Spin conditions in density-matrix bounds: NaSeH with Na–Se–H at 135°, (4e, 5o)

The model geometry is Cs, with these bond lengths in Å: Na–Se 2.60; Se–H 1.48. Angle: H–Se–Na 89°. From there the angle Na–Se–H is set to 135°. H is the Coulomb Hamiltonian of 4 electrons in the 5 natural orbitals of a CASSCF/cc-pVDZ solution, averaged equally over ³A″ and ¹A′, with 21 inner orbitals (16 a′, 5 a″) kept full. This finite model is defined by its integrals in double precision, and its lower bounds say nothing about the continuum.

Orbitals (Cs labels; main atomic weights; outer means beyond the valence shells):
1 (a′): Se 4p
2 (a″): Se 4pπ
3 (a′): on Na; Na 3s 87%
4 (a′), 5 (a″): outer Se d

The determinant Φ with occupations |21100⟩ and unpaired spins up lies at −2562.1965 hartree. E is H's lowest triplet eigenvalue, in millihartree (mEh) from there, and −E will be called the correlation energy. How much does each way of imposing the spin tighten the lower bound, and can the bounds order the triplet and the singlet of this H?

Energy bounds are rounded outwards (lower ones down, upper ones up). The gaps and percentages that follow come from the printed numbers, and are rounded up where marked ≤.

⟨H⟩ is linear in the one- and two-electron density matrices (the moments), so its minimum under conditions that every state obeys is a lower bound, here certified in interval arithmetic. The minimizing moments are called the optimum. With annihilators a, occupations n = a†a and their total N, ⟨B†B⟩ ≥ 0 for any linear combination B of monomials aa (D), a†a† (Q) or a†a (G). For aaa (T1) or a†aa (T2), the three-electron terms cancel in ⟨B†B + BB†⟩ ≥ 0. T2′ is ⟨B†B + CC†⟩ ≥ 0, where C is of type a†aa and B adds single annihilators to it.

Full CI (24 ³A″ functions) gives a state Ψ with the leading weights |21100⟩ 0.982, |11200⟩ 0.0048, |01120⟩ 0.0044, |10111⟩ 0.0027, |01102⟩ 0.0020, |20101⟩ 0.0014 and occupations 1.976, 0.997, 1.005, 0.013, 0.009. Ψ proves E ≤ −17.938 and is numerically exact, so a lower bound's gap to that is its own slack. The lowest singlet (¹A′, led by |22000⟩ 0.981, |11011⟩ 0.0050) is at most −100.020 and the lowest quintet (⁵A″, led by |11110⟩ 0.9936, |10111⟩ 0.0064) is at most 484.1.

With only ⟨X(N − 4)⟩ = 0, for X = 1 or a†a, every spin is admitted, so the singlet caps the bound at −100.020. ⟨X(S_z − 1)⟩ = 0 admits every S ≥ 1. ⟨S²⟩ = 2 on spin-averaged moments admits mixtures, such as 2/3 singlet and 1/3 quintet (2/3×0 + 1/3×6 = 2). Those trial states give 2/3×(−100.020) + 1/3×484.1 ≈ 94.7, which is above E, so this mixture does no harm. One can also fix ⟨S²⟩ together with any S_z of the triplet. In the top component, S_z = 1, which is Ψ's and has 3 ↑ and 1 ↓ electrons, ⟨S₋S₊⟩ = 2 − 1×2 = 0, so ⟨XS₊⟩ = 0 as well.

Lower bounds on E, with gaps over the correlation energy:
imposed | moments | DQG | DQG+T1 | DQG+T1+T2′ | seconds | ⟨S²⟩ at DQG
no spin | 106 | −101.1 (464%) | −100.6 (461%) | −100.1 (458%) | 0.1/0.1/0.4 | 0.01
S², averaged | 106 | −21.11 (18%) | −19.217 (7.1%) | −18.141 (1.1%) | 0.08/0.2/0.4 | 2.00
S_z = 1 alone | 249 | −17.978 (0.22%) | −17.939 (≤ 0.0056%) | −17.939 (≤ 0.0056%) | 0.2/0.3/1.0 | 2.00
S², S_z = 0 | 249 | −21.04 (17%) | −18.983 (5.8%) | −17.963 (0.14%) | 0.2/0.3/1.3 | 2.00
S², S_z = 1, S₊ | 249 | −17.977 (0.22%) | −17.939 (≤ 0.0056%) | −17.939 (≤ 0.0056%) | 0.2/0.3/0.9 | 2.00

The top component closes 99% of the averaged DQG gap. In a true triplet, the projection theorem gives that component's n↑, n↓ = n/2 ± 1/2 ⟨s·S⟩ for an orbital with occupation n and spin s. At the DQG optima (uncertified):
orbital | n↑, n↓ in Ψ | top component | averaged n | averaged ⟨s·S⟩ | implied n↑, n↓
1 | 0.990, 0.985 | 0.990, 0.985 | 1.961 | 0.026 | 0.994, 0.968
2 | 0.996, 0.001 | 0.996, 0.001 | 1.023 | 0.980 | 1.002, 0.022
3 | 1.000, 0.005 | 1.000, 0.005 | 0.985 | 0.986 | 0.986, −0.001
4 | 0.007, 0.007 | 0.007, 0.007 | 0.019 | 0.005 | 0.012, 0.007
5 | 0.007, 0.002 | 0.007, 0.002 | 0.013 | 0.003 | 0.008, 0.005
No triplet has n₂↑ = 1.002.

Even in the top component, the DQG optimum violates T1, for example on orbitals 1 [Se 4p], 2 [Se 4pπ] and 4, 5 [outer Se d]. Take B₁ = a₄↑a₁↓a₁↑ and B₂ = a₅↑a₂↑a₁↓ (braces are anticommutators).
rounded mean of | Ψ | DQG
{B₁†, B₁} = n₁↑n₁↓n₄↑ + (1−n₁↑)(1−n₁↓)(1−n₄↑) = 1 − n₁↑ − n₁↓ − n₄↑ + n₁↑n₁↓ + n₁↑n₄↑ + n₁↓n₄↑ | 0.00316 | 0.00315
{B₂†, B₂} = n₁↓n₂↑n₅↑ + (1−n₁↓)(1−n₂↑)(1−n₅↑) | 0.00005 | 0.00000
{B₁†, B₂} = −[n₁↓ + (1−n₁↓)]a†₁↑a†₄↑a₅↑a₂↑ = −a†₁↑a†₄↑a₅↑a₂↑ | 0.00036 | 0.00035
In the last column B₂ has a mean square of about zero, which by Cauchy–Schwarz leaves no room for such a cross term. For B = B₁ − 6B₂, ⟨B†B + BB†⟩ = 0.00315 + 36×0.00000 − 12×0.00035 = −0.00105, against 0.00064 in Ψ. Alone, this 2×2 block gives E ≥ −17.972, closing 13% of the gap.

There too, the DQG optimum violates T2, for example on orbitals 1 [Se 4p], 2 [Se 4pπ] and 4, 5 [outer Se d]. Take B₁ = a†₁↓a₅↑a₄↑, B₂ = a†₂↓a₅↑a₂↑ and B₃ = a†₅↓a₅↑a₂↑.
rounded mean of | Ψ | DQG
{B₁†, B₁} = (1−n₁↓)n₄↑n₅↑ + n₁↓(1−n₄↑)(1−n₅↑) = n₁↓ − n₁↓n₄↑ − n₁↓n₅↑ + n₄↑n₅↑ | 0.982030 | 0.981985
{B₂†, B₂} = n₂↑(1−n₂↓)n₅↑ + (1−n₂↑)n₂↓(1−n₅↑) | 0.002020 | 0.001971
{B₃†, B₃} = n₂↑n₅↑(1−n₅↓) + (1−n₂↑)(1−n₅↑)n₅↓ | 0.001146 | 0.001097
{B₁†, B₂} = −[n₅↑ + (1−n₅↑)]a†₂↓a†₄↑a₂↑a₁↓ = −a†₂↓a†₄↑a₂↑a₁↓ | −0.005628 | −0.005839
{B₁†, B₃} = [n₅↑ + (1−n₅↑)]a†₄↑a†₅↓a₂↑a₁↓ = a†₄↑a†₅↓a₂↑a₁↓ | 0.003674 | 0.003520
{B₂†, B₃} = −[n₂↑n₅↑ − (1−n₂↑)(1−n₅↑)]a†₅↓a₂↓ = (1 − n₂↑ − n₅↑)a†₅↓a₂↓ | 0.001478 | 0.001475
For B = B₁ + 57B₂ − 75B₃, the last column gives ⟨B†B + BB†⟩ = 0.981985 + 3249×0.001971 + 5625×0.001097 − 114×0.005839 − 150×0.003520 − 8550×0.001475 = −0.248507, against 0.161668 in Ψ. Alone, this 3×3 block gives E ≥ −17.969, closing 21% of the gap.

With averaged moments, the DQG optimum violates T1, for example on orbitals 1 [Se 4p], 3 [on Na] and 4 [outer Se d]. Take B₁ = a₄↑a₃↑a₁↓ and B₂ = a₄↑a₃↓a₁↑.
rounded mean of | averaged Ψ | DQG
{B₁†, B₁} = n₁↓n₃↑n₄↑ + (1−n₁↓)(1−n₃↑)(1−n₄↑) = 1 − n₁↓ − n₃↑ − n₄↑ + n₁↓n₃↑ + n₁↓n₄↑ + n₃↑n₄↑ | 0.004 | 0.003
{B₂†, B₂} = n₁↑n₃↓n₄↑ + (1−n₁↑)(1−n₃↓)(1−n₄↑) | 0.002 | −0.001
{B₁†, B₂} = [n₄↑ + (1−n₄↑)]a†₁↓a†₃↑a₃↓a₁↑ = a†₁↓a†₃↑a₃↓a₁↑ | 0.000 | 0.006
The last column's −0.001 for B₂ is already impossible, and the cross term makes it worse. For B = B₁ − B₂, ⟨B†B + BB†⟩ = 0.003 − 0.001 − 2×0.006 = −0.010, against 0.006 in the averaged Ψ.

The singlet is bounded with averaged moments and ⟨S²⟩ = 0. With the top component's bounds and the two trial energies, that encloses its height above the triplet.
conditions | singlet ≥ | at least | at most
DQG | −100.785 | −100.785 − (−17.938) = −82.847 | −100.020 − (−17.977) = −82.043
DQG+T1 | −100.191 | −100.191 − (−17.938) = −82.253 | −100.020 − (−17.939) = −82.081
DQG+T1+T2′ | −100.024 | −100.024 − (−17.938) = −82.086 | −100.020 − (−17.939) = −82.081
DQG proves that the singlet is the lower of the two in these orbitals, and the last rung pins the splitting to a width of 0.005, or 0.0061% of the trial energies' difference.